Is there a gap in a qubit chain with the move 0001 ↔ 1000?

Each site of an infinite chain has the states |0⟩, |1⟩, and H = Σhᵢ, where hᵢ acts on 4 consecutive sites as P₁ + (1/2)P₂, with orthogonal projectors on
P₁: |0001⟩ − 2|1000⟩
P₂: the span of |0011⟩, |0100⟩, |0110⟩
Bound Δ, the infimum of the positive spectrum over all finite defects and domain walls between zero-energy states.

All bounds are rounded outwards (lower ones down, upper ones up). The percentage width comes from the printed bounds, as does the percentage after “at least”, which is rounded down.

The moves conserve the count N(1). Up to period 3, the repeating patterns on which no term acts are 0, 1 and 01.

Upper bounds. H maps a finite defect in such patterns only to other shapes and positions of it, and any positive level among these is at least Δ (z is the Bloch phase per step, tried at ±1). A search of hundreds of defects for low levels gave these examples:
- …000 1 000… only hops, in steps of 3. On it 10H = 15 − 4z − 4z⁻¹. At z = 1 this is 7/10.
- …111 00 111… cannot move. On it H = 1/2.
- …000 1010… reaches more than 1000 shapes. Keeping 3, 10, 40, 200, 1000 of them, always adding the narrowest neighbour (widths up to 6, 11, 16, 21, 27), and minimizing ⟨H²⟩/⟨H⟩, which ignores zero modes, gives Δ ≤ 0.209, 0.0885, 0.08449, 0.08443, 0.08443.

On 5 sites, h₁+h₂ splits the strings on which it acts into connected classes:
00001 01000: [[2,−4], [−4,13]]/10, characteristic polynomial 10x² − 15x + 1, eigenvalues (15 − √185)/20, (15 + √185)/20
00010 10000: [[1,−2], [−2,4]]/5, eigenvalues 0, 1
00011 10001 11000: [[7,−4,0], [−4,10,−4], [0,−4,8]]/10, characteristic polynomial 50x³ − 125x² + 87x − 16, eigenvalues 0.292, 0.752, 1.46
00100 (and 7 more with this spectrum): 1/2
00110: 1

On 7 sites, h₁+h₂+h₃+h₄ has these lowest classes:
0000001 0001000 1000000: [[2,−4,0], [−4,15,−4], [0,−4,8]]/10, characteristic polynomial 50x³ − 125x² + 67x − 4, eigenvalues 0.0681, 0.664, 1.77
0000010 0010000: [[2,−4], [−4,13]]/10, characteristic polynomial 10x² − 15x + 1, eigenvalues (15 − √185)/20, (15 + √185)/20
0000101 0100001 0101000: [[2,−4,0], [−4,15,−4], [0,−4,13]]/10, characteristic polynomial 100x³ − 300x² + 219x − 15, eigenvalues 0.0763, 1.05, 1.87
0001001 1000001 1001000: [[7,−4,0], [−4,10,−4], [0,−4,13]]/10, characteristic polynomial (x − 1)(100x² − 200x + 59), eigenvalues (10 − √41)/10, 1, (10 + √41)/10
0001010 1000010 1010000: [[2,−4,0], [−4,10,−4], [0,−4,13]]/10, characteristic polynomial 50x³ − 125x² + 72x − 1, eigenvalues 0.0142, 0.869, 1.62
0001011 1000011 1010001 1011000: [[2,−4,0,0], [−4,15,−4,0], [0,−4,15,−4], [0,0,−4,13]]/10, characteristic polynomial 1000x⁴ − 4500x³ + 6530x² − 3195x + 209, eigenvalues 0.0769, 0.903, 1.47, 2.05

Lower bounds. Let εₘ be the least nonzero level of m consecutive terms with open ends. Terms more than 3 apart commute, so their products are ≥ 0, and ‖h‖ ≤ 1. Squaring the block and adding its translates, as Knabe did, then gives Δ ≥ (mεₘ − 3²)/(m − 3), which no length below makes positive. More flexibly, a semidefinite program makes Σᵢⱼhᵢhⱼ/(m − |i − j|) − γΣhᵢ/m + Y⊗1 − 1⊗Y ≥ 0 on the block, where Y acts on the excited states of m − 1 terms, within each class of strings that they connect. Over all translates Y cancels and only distant products are missing, so H² ≥ γH and Δ ≥ γ.
m | largest matrix | εₘ ≥ | in the class of | unknowns in Y | γ | seconds
4 | 5 | 0.0142 | 0001010 | 58 | fails (≈ −0.15) | 0.06
5 | 6 | 0.0154 | 00010101 | 148 | 0.0652 | 0.3
6 | 10 | 0.0154 | 000101010 | 367 | 0.0713 | 0.8
7 | 15 | 0.0155 | 0001010101 | 897 | 0.0817 | 2
8 | 21 | 0.0155 | 00010101010 | 2185 | 0.0821 | 8
9 | 28 | 0.0155 | 000101010101 | 5328 | 0.08380 | 51

What mattered at m = 7. Each version of that inequality is limited by a worst block state (uncertified), whose products at distance 0, 1, … add up to about the best γ, in units of its energy. With Y = 0 it has 43, 1, 9, 45, 1, 1, ≈0% of its energy on successive terms, whereas Y forces equal shares.
version | % of its energy in the leading parts of h | products by distance | γ
Y = 0 | P₁: 52, P₂: 48 | 0.758, 0.110, −0.268, −1.021, 0.024, ≈0, ≈0 | none
no products beyond distance 3 | P₂: 50, P₁: 50 | 0.749, −0.377, −0.057, −0.455 | none
full | P₂: 52, P₁: 48 | 0.7384, −0.6139, −0.0348, −0.0321, 0.0148, 0.0055, 0.0039 | 0.0817

So 0.08380 ≤ Δ ≤ 0.08443, a width of 0.75% of the upper bound. The level ε₉ ≤ 0.0156, with 6, 48, 38, 4, 3, 1, <1, ≈0, ≈0% of its energy on successive terms, lies at least 81% below Δ: the ends put it inside the bulk gap.